Weighted Anderson clusters for a spin-(½, 1, 1, ½, ½) Heisenberg branched chain with five sites and two pendant spins per cell

Each cell n ∈ ℤ has spins aₙ, bₙ, cₙ, dₙ and fₙ of lengths ½, 1, 1, ½ and ½ (ħ = 1), and

H = Σₙ [2 (aₙ·bₙ + bₙ·fₙ + fₙ·bₙ₊₁) + bₙ·cₙ + cₙ·dₙ].

Bound the ground-state energy per cell, e, by sharing each coupling among its copies in a finite cluster, equally and then optimally.

Gaps and percentage ranges come from the printed, rounded bounds, and the ranges are rounded outwards (lower ends down, upper ends up).

If the translates of K add up to H, then e is at least K's lowest level. All bounds are verified and rounded outwards. On the consecutive sites f₁, a₂, b₂, c₂, d₂, f₂ (written f₁…f₂), equal shares give

K = 2 (a₂·b₂ + b₂·f₂ + f₁·b₂) + b₂·c₂ + c₂·d₂.

The sectors of K begin at −5.5 for total spin 0 (6 multiplets), −6.637 for 1 (13), −5.294 for 2 (11), −1.312 for 3 (5) and 4.5 for 4 (1). So e ≥ −6.637.

On f₁…b₃, equal shares give

K = a₂·b₂ + a₃·b₃ + b₂·c₂ + 2 b₂·f₂ + f₁·b₂ + f₂·b₃ + c₂·d₂.

The lowest sectors of K begin at −6.721 for total spin ½ (43 multiplets), −6.183 for 3/2 (59), −4.906 for 5/2 (46) and −3.233 for 7/2 (23). So e ≥ −6.721.

The lowest multiplet has ⟨a₂·b₂⟩ = −0.70 and ⟨a₃·b₃⟩ = −0.99; ⟨f₁·b₂⟩ = −0.704 and ⟨f₂·b₃⟩ = −0.678. To first order, moving part of a positive coupling to a copy with a higher mean raises the level, though the joint optimum need not follow this for every copy. Optimizing and rounding gives

K = 1.75 a₂·b₂ + 0.25 a₃·b₃ + b₂·c₂ + 2 b₂·f₂ + 1.25 f₁·b₂ + 0.75 f₂·b₃ + c₂·d₂.

The lowest sectors of K begin at −6.5732 for total spin ½, −6.240 for 3/2, −5.606 for 5/2 and −4.232 for 7/2. So e ≥ −6.574. This cluster's −6.570 in the table below uses the shares before rounding.

Matrix-product states of bond dimension χ give e ≤ −5.805 (χ = 2), −6.264 (χ = 4), −6.309 (χ = 8) and −6.311 (χ = 16 to 48). For 10 of the 23 clusters tried, picked by their results, the table has the lower bound with equal shares, that level's total spin, and the bound with optimized shares. A gap is the distance to −6.311 as a fraction of |e| ≈ 6.311.

cluster | spins | states | equal shares | total spin | gap | optimized | gap | time
f₁…f₂ | 6 | 144 | −6.637 | 1 | 5.2% | −6.637 | 5.2% | 0.02 s
d₁…f₂ | 7 | 288 | −6.637 | degenerate | 5.2% | −6.637 | 5.2% | 0.01 s
d₁…a₃ | 8 | 576 | −6.637 | degenerate | 5.2% | −6.637 | 5.2% | 0.02 s
c₁…f₂ | 8 | 864 | −6.671 | degenerate | 5.7% | −6.637 | 5.2% | 0.03 s
f₁…b₃ | 8 | 864 | −6.721 | ½ | 6.5% | −6.570 | 4.1% | 0.07 s
a₁…c₂ | 8 | 1296 | −6.750 | 1 | 7.0% | −6.746 | 6.9% | 0.1 s
b₁…d₂ | 8 | 1296 | −7.025 | 0 | 11% | −6.966 | 10% | 0.1 s
f₁…c₃ | 9 | 2592 | −6.675 | 3/2 | 5.8% | −6.528 | 3.4% | 0.1 s
a₁…f₂ | 10 | 5184 | −6.635 | 1 | 5.1% | −6.516 | 3.2% | 0.2 s
f₁…f₃ | 11 | 10368 | −6.490 | 3/2 | 2.8% | −6.414 | 1.6% | 0.4 s

So −6.414 ≤ e ≤ −6.311. The lower bound comes from the row f₁…f₃, whose shares are listed below. The cluster b₁…d₂, which cuts a₁·b₁, f₀·b₁ on the left and b₂·f₂ on the right, leaves an optimized gap of 0.655, which is 2.5 times the 0.259 of f₁…b₃, which cuts b₁·f₁ on the left and b₃·c₃, b₃·f₃ on the right. On f₁…c₃ optimizing gains 0.147. With the rest kept equal, reweighting aₙ·bₙ and fₙ·bₙ₊₁ alone recovers 44% of the unrounded gain; bₙ·cₙ alone, 46% (separate gains need not add up).

On f₁…f₃, the rounded shares below, listed from left to right, prove e ≥ −6.414. At the optimum, some state of the lowest level gives all copies of a term one mean. The means are uncertified.

term | copies' means at equal shares | new shares | common mean at the optimum | trial state
aₙ·bₙ | −0.82, −0.82 | 1, 1 | −0.840 | −0.848
bₙ·cₙ | −1.02, −1.02 | 0.5, 0.5 | −1.076 | −1.099
bₙ·fₙ | −0.62, −0.82 | 1.37, 0.63 | −0.677 | −0.641
fₙ·bₙ₊₁ | −0.82, −0.62 | 0.63, 1.37 | −0.677 | −0.641
cₙ·dₙ | −0.95, −0.95 | 0.5, 0.5 | −0.951 | −0.954

The classical energy is −4.5, so fluctuations deepen it by 40.2 to 42.6%. Linear spin-wave theory gives −6.1441, above [−6.414, −6.311].

With coupling J on bₙ·cₙ and cₙ·dₙ, the cluster f₁…b₃ has these rounded best shares. The upper bounds use χ ≤ 16.

J | equal-share bound | shares of aₙ·bₙ | fₙ·bₙ₊₁ | e ≥ | e ≤
0.25 | −5.245 | 1.75, 0.25 | 0.75, 1.25 | −5.154 | −4.909
0.5 | −5.687 | 1.75, 0.25 | 1, 1 | −5.590 | −5.338
1.5 | −7.846 | 1.9, 0.1 | 1.6, 0.4 | −7.625 | −7.375
2 | −9.013 | 2, 0 | 1.75, 0.25 | −8.746 | −8.491